Bounds on the charge dispersion of a superconducting island with Josephson energy −20 cos φ − 0.4 cos 2φ − 4 cos 3φ

A superconducting island has H = 4(n − g)² + V in units of its charging energy e²/2C, with V = −20 cos φ − 0.4 cos 2φ − 4 cos 3φ. The phase φ has period 2π, and n = −i d/dφ counts Cooper pairs, with no cut-off. The offset charge is g. V has a local minimum of −24.4 at φ = 0; a local maximum of 23.6 at φ = π. Bound the charge dispersion, Δ, which is the ground energy at g = ½ minus that at g = 0.

Bounds, including derived ones, are rounded outwards (lower ones down, upper ones up). Percentages and the relative width of Δ's interval come from the printed numbers, and keep two significant digits.

Gauging g away makes ψ periodic at g = 0 and antiperiodic at g = ½. Let E₀ be the lowest periodic level, and E₊ and E₋ the lowest even and odd antiperiodic ones, so that Δ = min(E₊, E₋) − E₀. In z = cos φ, V = −16z³ − 0.8z² − 8z + 0.4. Each of these states has the sign of a known function G, so μₜ = ∫zᵗ Gψ dφ are moments of a positive measure (Handy and Bessis). Write (H − E)Gh = GR, with primes for d/dz. Then ∫GRψ = 0 for h = zᵗ is their recursion, and their Hankel minors are nonnegative.
For E₀, with G = 1 and μ₀ = 1:
  R = (4z² − 4)h″ + 4zh′ + (−16z³ − 0.8z² − 8z + 0.4 − E)h
  −16μₜ₊₃ − 0.8μₜ₊₂ − 8μₜ₊₁ + [0.4(10t² + 1) − E]μₜ − 4t(t − 1)μₜ₋₂ = 0
  μ₃ = (2 − 5E − 40μ₁ − 4μ₂)/80
  μ₄ = (−2 + 5E + 480μ₁ − 100Eμ₁ − 796μ₂)/1600
  μ₅ = (−16398 + 995E + 7520μ₁ + 100Eμ₁ + 34396μ₂ − 2000Eμ₂)/32000
  μ₂μ₄ − μ₃² = (−4 + 20E − 25E² + 160μ₁ − 400Eμ₁ + 8μ₂ − 20Eμ₂ − 1600μ₁² + 1600μ₁μ₂ − 400Eμ₁μ₂ − 3200μ₂²)/6400 ≥ 0
For E₊, with G = cos(φ/2) and μ₀ = 1:
  R = (4z² − 4)h″ + (8z − 4)h′ + (−16z³ − 0.8z² − 8z + 1.4 − E)h
  −16μₜ₊₃ − 0.8μₜ₊₂ − 8μₜ₊₁ + [0.2(20t² + 20t + 7) − E]μₜ − 4tμₜ₋₁ − 4t(t − 1)μₜ₋₂ = 0
  μ₃ = (7 − 5E − 40μ₁ − 4μ₂)/80
  μ₄ = (−407 + 5E + 980μ₁ − 100Eμ₁ − 796μ₂)/1600
  μ₅ = (−16993 + 995E − 8980μ₁ + 100Eμ₁ + 52396μ₂ − 2000Eμ₂)/32000
  μ₂μ₄ − μ₃² = (−49 + 70E − 25E² + 560μ₁ − 400Eμ₁ − 1572μ₂ − 20Eμ₂ − 1600μ₁² + 3600μ₁μ₂ − 400Eμ₁μ₂ − 3200μ₂²)/6400 ≥ 0
For E₋, with G = sin(φ/2) and μ₀ = 1:
  R = (4z² − 4)h″ + (8z + 4)h′ + (−16z³ − 0.8z² − 8z + 1.4 − E)h
  −16μₜ₊₃ − 0.8μₜ₊₂ − 8μₜ₊₁ + [0.2(20t² + 20t + 7) − E]μₜ + 4tμₜ₋₁ − 4t(t − 1)μₜ₋₂ = 0
  μ₃ = (7 − 5E − 40μ₁ − 4μ₂)/80
  μ₄ = (393 + 5E + 980μ₁ − 100Eμ₁ − 796μ₂)/1600
  μ₅ = (−17793 + 995E + 23020μ₁ + 100Eμ₁ + 52396μ₂ − 2000Eμ₂)/32000
  μ₂μ₄ − μ₃² = (−49 + 70E − 25E² + 560μ₁ − 400Eμ₁ + 1628μ₂ − 20Eμ₂ − 1600μ₁² + 3600μ₁μ₂ − 400Eμ₁μ₂ − 3200μ₂²)/6400 ≥ 0

An h with R > 0 contradicts this, and so excludes E. For G = 1 and E = −12,
  h = −z³ − z + 0.2
  h′ = −3z² − 1
  h″ = −6z
  R = 16z⁶ + 0.8z⁵ + 24z⁴ − 50.8z³ + 7.84z² + 6z + 2.48
R is positive for −1 < z < 1, with minimum 0.54 at z ≈ 0.778. Here h changes sign at z ≈ 0.193. Kept only where h < 0, so that hR < 0, the test function is a trial state of energy below E, so E₀ < −12.
For G = cos(φ/2) and E = −17,
  h = z³ + 2z² − z + 1.7
  h′ = 3z² + 4z − 1
  h″ = 6z + 4
  R = −16z⁶ − 32.8z⁵ + 6.4z⁴ + 24z³ + 79.44z² − 80z + 19.28
R is positive for −1 < z < 1. As h > 0 too, the local energy E + R/h exceeds E, and E₊ > −17 (Barta).
The table has the best bounds found as more moments are used, each with an exactly checked h. Diagonalization guides the search for E.

moments up to | E₀ | E₊ | E₋ | Δ | seconds
z⁴ | [−22.6, 0.5] | [−21.7, −4.7] | [−17.8, 7.3] | ≤ 17.9 | 0.06
z⁶ | [−17.0, −13.0] | [−16.5, −14.1] | [−4.9, 1.9] | ≤ 2.9 | 0.06
z⁸ | [−15.45, −15.08] | [−15.37, −15.17] | [−1.15, −0.46] | ≤ 0.28 | 0.07
z¹⁰ | [−15.271, −15.248] | [−15.265, −15.2541] | [−0.758, −0.714] | ≤ 0.0169 | 0.09
z¹² | [−15.25955, −15.25862] | [−15.25906, −15.25865] | [−0.7337, −0.7318] | ≤ 0.0009 | 0.1
z¹⁶ | [−15.25908251, −15.25908180] | [−15.25884000, −15.25883973] | [−0.7326369, −0.7326355] | [0.00024180, 0.00024278] | 0.2
z²⁰ | [−15.259082152, −15.259082151] | [−15.258839857, −15.258839855] | [−0.732636179, −0.732636177] | [0.000242294, 0.000242297] | 0.2

The last interval for Δ has a width of 1.2×10⁻⁵ times its midpoint. At g = ½ the ground state is even about φ = 0 in this gauge, and the first excitation energy lies in [14.526203676, 14.526203680].

The same method gives Δ as the capacitance is scaled, with V and the unit of energy kept. The factors 2 and 3 were not tried, as diagonalization gives too small a Δ there. The semiclassical estimate is 2ω exp(−S)/√(eπ), where ω is a well's harmonic quantum and S the action under the barrier at ω/2 above the minimum.

factor | Δ | ω | S | estimate | against the nearer bound
0.5 | [0.01590992, 0.01591003] | 30.36 | 6.129 | 0.0453 | 180% above
1 | [0.000242294, 0.000242297] | 21.47 | 10.299 | 4.95×10⁻⁴ | 100% above